Do 4pσ and 4dσ cross in NeH¹⁰⁺?

An electron in ℝ³ has H = −½Δ − 10/r_A − 1/r_B in atomic units, with A and B fixed R apart. In ξ = (r_A+r_B)/R and η = (r_B−r_A)/R, the level 4pσ has axial angular momentum m = 0, 2 nodes in ξ and one node in η, and 4dσ has m = 0, one node in ξ and 2 nodes in η (the names are those of the united atom). Are their energies E(R) ever equal?

Bounds are rounded outwards (lower ones down, upper ones up). The column "apart by at least" and the percentage come from the printed bounds.

4pσ starts from charge 11's 4p as −121/32 − (121/48)R². 3sσ and 4pσ never cross, so at large R they end at −50/9 (n = 3 on A) and −25/8 (n = 4 on A), 4pσ with parabolic numbers n₁ = 2, n₂ = 1. There it is about −25/8 − 1/R + 3/(5R²).
4dσ starts from charge 11's 4d as −121/32 − 0.3601R². 2sσ, 3pσ and 4dσ never cross, so at large R they end at −25/2 (n = 2 on A), −50/9 (n = 3 on A) and −25/8 (n = 4 on A), 4dσ with parabolic numbers n₁ = 1, n₂ = 2. There it is about −25/8 − 1/R − 3/(5R²).
These series put 4pσ lower at small R and 4dσ lower at large R.

With E = −2p²/R², 2r_Ar_B(H−E) is the sum of X = −∂(ξ²−1)∂ + p²(ξ²−1) − 11Rξ on ξ > 1 and Y = −∂(1−η²)∂ + p²(1−η²) − 9Rη on |η| < 1. 4pσ pairs X's third eigenvalue α with Y's second β, and 4dσ the second with the third. As α + β grows with p and vanishes at the level, a level is above a trial energy exactly when its α + β > 0 there. On Laguerre and Legendre series, X and Y are diagonal plus a sum of squares. Dropping the squares beyond a cut gives exact floors under α and β, and zeroing the coefficients beyond it gives ceilings.
At R = 0.3 and p = 0.415, 4pσ has α ≤ −2.549 and β ≤ 2.522, so α + β ≤ −0.027; 4dσ has α ≥ −6.25 and β ≥ 6.26, so α + β ≥ 0.01. So 4pσ < −2(0.415/0.3)² < 4dσ.
At R = 0.4 and p = 0.554, 4pσ has α ≥ −2.72 and β ≥ 2.75, so α + β ≥ 0.03; 4dσ has α ≤ −6.50 and β ≤ 6.47, so α + β ≤ −0.03. So 4dσ < −2(0.554/0.4)² < 4pσ.
Hence they cross between 0.3 and 0.4. At 0.4, cuts at N Laguerre and L Legendre terms give:
N | L | 4dσ | 4pσ | apart by at least | time
4 | 4 | [−3.98, −3.84] | [−4.68, −3.81] | overlap | 10 ms
5 | 4 | [−3.98, −3.84] | [−4.10, −3.81] | overlap | 10 ms
6 | 6 | [−3.8529, −3.8527] | [−3.8201, −3.8200] | 0.0326 | 9 ms

Bisecting [0.3, 0.4], with cuts that enclose each level to 1/30 of their difference before rounding:
R | 4pσ | 4dσ | lower | N, L (each the larger of the two levels')
0.35 | [−3.834482, −3.834481] | [−3.834545, −3.834542] | 4dσ | 7, 7
0.32 | [−3.842, −3.840] | [−3.825, −3.824] | 4pσ | 7, 6
0.34 | [−3.8369, −3.8368] | [−3.8313, −3.8312] | 4pσ | 7, 6
0.345 | [−3.8357, −3.8356] | [−3.8330, −3.8328] | 4pσ | 7, 6
0.348 | [−3.8350, −3.8349] | [−3.8339, −3.8338] | 4pσ | 7, 7
0.349 | [−3.83473, −3.83472] | [−3.83421, −3.83420] | 4pσ | 7, 7
A crossing lies in [0.349, 0.35], a range of 0.29%. The product RE falls as R grows, by the virial theorem, so the energy there is between 0.35×(−3.8345)/0.349 ≥ −3.846 and 0.349×(−3.8347)/0.35 ≤ −3.823, using long cuts for 4pσ's floor at 0.35 and its ceiling at 0.349.

There, uncertified, 4pσ has kinetic energy 3.75, ⟨ξ⟩ = 3.68 and ⟨η⟩ = −0.17 in its eigenfunctions of X and Y, and 4dσ has 3.95, 4.92 and −0.16, so the slopes differ by 0.20/0.349 ≈ 0.57. Both have m = 0, yet the non-crossing rule fails, because α is a further conserved quantity: about −2.64 for 4pσ and −6.36 for 4dσ.

Since RE falls, on a stretch [x, y] the difference 4pσ − 4dσ is at least (y × 4pσ's floor at y − x × 4dσ's ceiling at x)/y:
on [0.752, 0.8], (0.752×3.97 − 0.8×3.68)/0.8 ≥ 0.0518;
on [0.711, 0.752], (0.711×3.97 − 0.752×3.7)/0.752 ≥ 0.0535;
on [0.675, 0.711], (0.675×3.96 − 0.711×3.71)/0.711 ≥ 0.0494;
on [0.644, 0.675], (0.644×3.95 − 0.675×3.72)/0.675 ≥ 0.0485;
on [0.617, 0.644], (0.617×3.94 − 0.644×3.74)/0.644 ≥ 0.0348;
on [0.593, 0.617], (0.593×3.93 − 0.617×3.74)/0.617 ≥ 0.0371;
on [0.572, 0.593], (0.572×3.92 − 0.593×3.75)/0.593 ≥ 0.0311;
on [0.4, 0.4024], (0.4×3.852 − 0.4024×3.82)/0.4024 ≥ 0.00902.
With 22 more such stretches, not shown, that excludes a crossing from 0.4 to 0.8.